Rearrangement and entropy for a lopsided well

(a) A particle on the line has H = −d²/dx² + v (ħ²/2m = 1), with v = x⁴ for x < 0 and v = 16x⁴ for x > 0. Enclose its lowest energy E₀.
(b) As in (a), with v = 81x⁴ in place of 16x⁴.
(c) As in (a), with v = 256x⁴ in place of 16x⁴.

Bounds are rounded outwards (lower ones down, upper ones up), and Γ(5/4) is rounded up. Gaps and percentages come from the rounded numbers as printed.

(a) The set v < s⁴ has the length s + s/2 = 3s/2, as it has for V = 256x⁴/81. Symmetric decreasing rearrangement of ψ raises neither the kinetic nor the potential energy when v is replaced by V, so V's ground level is below E₀. V's ground state is even, so work on x > 0. For real W(x), integrating ‖ψ′ + Wψ‖² by parts gives −d²/dx² + V = A†A + U, with A = d/dx + W and U = V + W′ − W² (W(0) = 0 leaves no boundary term). As A†A ≥ 0, E₀ ≥ inf U, and a number lies under U if the difference can be written with no negative term. With W = bx² + ax, U = (256/81 − b²)x⁴ − 2abx³ − a²x² + 2bx + a, and inf U is largest near a = 1.39 and b = 0.629. For W = 3x²/5 + 7x/5,
  W′ = 6x/5 + 7/5 and W² = 9x⁴/25 + 42x³/25 + 49x²/25
  U = 5671x⁴/2025 − 42x³/25 − 49x²/25 + 6x/5 + 7/5
  U − 27/20 = x(x − 3/4)²(5671x/2025 + 3403/1350) + (59/240)(x − 9/20)² + x/300 + 7/32000 ≥ 0
so E₀ ≥ 27/20 = 1.35.

The logarithmic Sobolev inequality and Gibbs's principle give βE₀ ≥ 1 + ln(√(πβ)/Z), where Z = ∫e^(−βv). Here Z = (3/2)Γ(5/4)/β^(1/4), with Γ(5/4) ≤ 0.907. At β = 1/2, the entropy bound is E₀ ≥ [1 + (3/4)ln(1/2) + ln((2/3)√π/0.907)]/(1/2) > 1.489.

Join exp(−x²/(2α²)) on the left to exp(−x²/(2δ²)) on the right. The joined Gaussian has the energy 1/(2αδ) + (3α⁵/4 + 12δ⁵)/(α + δ), and α = 5/6 and δ = 1/2 give E₀ ≤ 6/5 + 7013/13824 < 1.708.

So 1.489 ≤ E₀ ≤ 1.708, a gap of 14% of the zero-point energy. Numerically (uncertified) E₀ ≈ 1.5863. On the same scale the lower bounds 1.350 and 1.489 miss it by 15% and 6.1%, and the upper by 7.7%.

(b) The set v < s⁴ has the length s + s/3 = 4s/3, as it has for V = 81x⁴/16. With W = bx² + ax, U = (81/16 − b²)x⁴ − 2abx³ − a²x² + 2bx + a, and inf U is largest near a = 1.62 and b = 0.796. For W = 4x²/5 + 8x/5,
  W′ = 8x/5 + 8/5 and W² = 16x⁴/25 + 64x³/25 + 64x²/25
  U = 1769x⁴/400 − 64x³/25 − 64x²/25 + 8x/5 + 8/5
  U − 8/5 = 1769x⁴/400 − 64x³/25 − 64x²/25 + 8x/5 = x(x − 2/3)²(1769x/400 + 7933/2400) + (1/32)x(x − 2)² + x²/150 + 4x/675 ≥ 0
so E₀ ≥ 8/5 = 1.6.

Here Z = (4/3)Γ(5/4)/β^(1/4), with Γ(5/4) ≤ 0.907. At β = 5/12, the entropy bound is E₀ ≥ [1 + (3/4)ln(5/12) + ln((3/4)√π/0.907)]/(5/12) > 1.74.

The joined Gaussian has the energy 1/(2αδ) + (3α⁵/4 + 243δ⁵/4)/(α + δ), and α = 1 and δ = 1/3 give E₀ ≤ 3/2 + 3/4 = 9/4 = 2.25.

So 1.74 ≤ E₀ ≤ 2.25, a gap of 27% of the zero-point energy. Numerically (uncertified) E₀ ≈ 1.905. On the same scale the lower bounds 1.60 and 1.74 miss it by 16% and 8.7%, and the upper by 18%.

(c) The set v < s⁴ has the length s + s/4 = 5s/4, as it has for V = 4096x⁴/625. With W = bx² + ax, U = (4096/625 − b²)x⁴ − 2abx³ − a²x² + 2bx + a, and inf U is largest near a = 1.77 and b = 0.905. For W = 4x²/5 + 9x/5,
  W′ = 8x/5 + 9/5 and W² = 16x⁴/25 + 72x³/25 + 81x²/25
  U = 3696x⁴/625 − 72x³/25 − 81x²/25 + 8x/5 + 9/5
  U − 69/40 = (x − 5/8)²(3696x²/625 + 564x/125 + 19/1100) + (4/55)(x − 31/32)² ≥ 0
so E₀ ≥ 69/40 > 1.72.

Here Z = (5/4)Γ(5/4)/β^(1/4), with Γ(5/4) ≤ 0.907. At β = 2/5, the entropy bound is E₀ ≥ [1 + (3/4)ln(2/5) + ln((4/5)√π/0.907)]/(2/5) > 1.89.

The joined Gaussian has the energy 1/(2αδ) + (3α⁵/4 + 192δ⁵)/(α + δ), and α = 1 and δ = 1/3 give E₀ ≤ 3/2 + 499/432 = 1147/432 < 2.66.

So 1.89 ≤ E₀ ≤ 2.66, a gap of 36% of the zero-point energy. Numerically (uncertified) E₀ ≈ 2.125. On the same scale the lower bounds 1.72 and 1.89 miss it by 19% and 11%, and the upper by 25%.